Free energy of the Ising ferromagnet on the edge-decorated triangular lattice

The infinite edge-decorated triangular lattice has sites A, B, C and D in each cell (x,y). The bonds are A–B, A–B(−1,0), B–C, B–C(1,−1), B–D, B–D(0,−1) and their translates, where a bare letter means cell 0. Each site has a spin + or −, and δᵢⱼ is 1 for equal spins and 0 otherwise. The Boltzmann weight has a factor (5/2)^δᵢⱼ for each bond. Up to a shift of the energy's zero, that is H = −ΣJσᵢσⱼ with βJ = 0.458. Z sums these weights on a box of N sites with free boundaries. Bound p = lim (ln Z)/N, which is −βf per site.

Bounds are rounded outwards (lower ones down, upper ones up). Gaps and percentages come from the printed numbers.

Give the states +, − independent probabilities (1/7, 6/7) on A, C and D; (1/41, 40/41) on B. By Gibbs–Bogoliubov, p is at least any state's entropy plus its mean log weight, here 0.33625 + 1.25958 ln(5/2), so p ≥ 1.4903.

Order the sites by y, then x, then letter, and write the weight as a product of one factor W per site, which depends on that site and on a few earlier ones, its shield. Summing over the last site turns its W into a number R(shield), and so on backwards, so each site multiplies Z by between min R and max R. Moving a positive factor from some sites in one W to their translates in another leaves p unchanged, and can make R more even. Each site is numbered 0, and its shield 1, 2, … is the first k of its list, but always includes those before the semicolon, with which it interacts.
A: B(−1,0); C(1,−1), D(0,−1), D(−1,0), C(2,−1), D(1,−1), C(3,−1), D(2,−1), C(−1,0), D(−2,0)
B: A, C(1,−1), D(0,−1); D(−1,0), C(2,−1), D(1,−1), C(3,−1), D(2,−1), C(−1,0), D(−2,0)
C: B; D(−1,0), C(−1,0), D(−2,0), C(2,−1), D(1,−1), C(−2,0), D(−3,0), C(3,−1), D(2,−1)
D: B; C, D(−1,0), C(2,−1), D(1,−1), C(3,−1), D(2,−1), C(−1,0), D(−2,0), C(4,−1)
Shield states are listed up to reversing all spins.

With nothing moved, only the sites that interact with site 0 matter.
A: W = (5/2)^δ₀₁, and R = 5/2 + 1 = 7/2 always.
B: W = (5/2)^(δ₀₁ + δ₀₂ + δ₀₃), so R(+++) = 125/8 + 1 = 133/8, R(++−) = R(+−+) = R(+−−) = 25/4 + 5/2 = 35/4.
C: W = (5/2)^δ₀₁, and R = 5/2 + 1 = 7/2 always.
D: W = (5/2)^δ₀₁, and R = 5/2 + 1 = 7/2 always.
Hence 7/2 × 35/4 × 7/2 × 7/2 ≤ e^(4p) ≤ 7/2 × 133/8 × 7/2 × 7/2, and 1.481 ≤ p ≤ 1.643.

At k = 3, move factors from 2,3 of A to 0,2 of C; 1,2 of B to 0,2 of A; 1,3 of B to 0,3 of A and 2,3 of B to 0,2 of C.
A: W = (5/2)^δ₀₁ · (11/10)^δ₂₃ · (11/8)^(δ₀₂ + δ₀₃), so R(+++) = 5.199 + 1.100 = 6.299, R(++−) = R(+−+) = 3.438 + 1.375 = 4.813, R(+−−) = 2.750 + 2.080 = 4.830.
B: W = (5/2)^(δ₀₁ + δ₀₂ + δ₀₃) · (8/11)^(δ₁₂ + δ₁₃ + δ₂₃), so R(+++) = 6.0105 + 0.3847 ≈ 6.395, R(++−) = R(+−+) = R(+−−) = 4.5455 + 1.8182 ≈ 6.364.
C: W = (5/2)^δ₀₁ · (10/11)^δ₀₂ · (11/8)^δ₀₂, so R(+++) = R(++−) = 25/8 + 1 = 33/8, R(+−+) = R(+−−) = 5/2 + 5/4 = 15/4.
D: W = (5/2)^δ₀₁, and R = 5/2 + 1 = 7/2 always.
Hence, rounding outwards, 4.812 × 6.363 × 15/4 × 7/2 ≤ e^(4p) ≤ 6.300 × 6.396 × 33/8 × 7/2, and 1.499 ≤ p ≤ 1.592.

Next, arbitrary moved factors are optimized for each side separately, the lower one by a local search. The upper bound is then the Markov entropy decomposition, which replaces the entropy per site by that of a site given its shield. Gaps are relative to Δ = p − 1.3804, the gain over uniformly random states, which is 0.157 at the midpoint of the best bounds.
k | shield states | p ≥ | p ≤ | gap/Δ | time
1 | 7 | 1.504 | 1.643 | 89% | 0.1 s
2 | 10 | 1.511 | 1.602 | 58% | 0.1 s
3 | 16 | 1.518 | 1.577 | 38% | 0.1 s
4 | 32 | 1.519 | 1.565 | 29% | 0.2 s
6 | 128 | 1.528 | 1.545 | 11% | 0.3 s
8 | 512 | 1.530 | 1.543 | 8.3% | 1 s
10 | 2,048 | 1.5345 | 1.5393 | 3.1% | 21 s

The Bethe approximation, 1.5326, lies 1.2% of Δ below the best lower bound. At k = 8, the upper bound is 1.643 with nothing moved, no better with one-site factors, 1.548 with pairs, no better with triples and 1.543 with four-site factors, as with all factors.

The local distribution that attains the k = 10 upper bound has, uncertified, ⟨δᵢⱼ⟩ = 0.745, against 0.840 in the product state. With the weight (5/2)^(δᵢⱼ) changed to w^(δᵢⱼ), the bounds on p are these.
w | product state ≥ | k = 8 ≥ | k = 8 ≤
4/3 | 0.908 | 0.924360 | 0.924395
5/3 | 1.076 | 1.12447 | 1.12513
2 | 1.230 | 1.3006 | 1.3037
5/2 | 1.490 | 1.530 | 1.543
3 | 1.728 | 1.743 | 1.758
4 | 2.124 | 2.1265 | 2.1338
6 | 2.707 | 2.7083 | 2.7095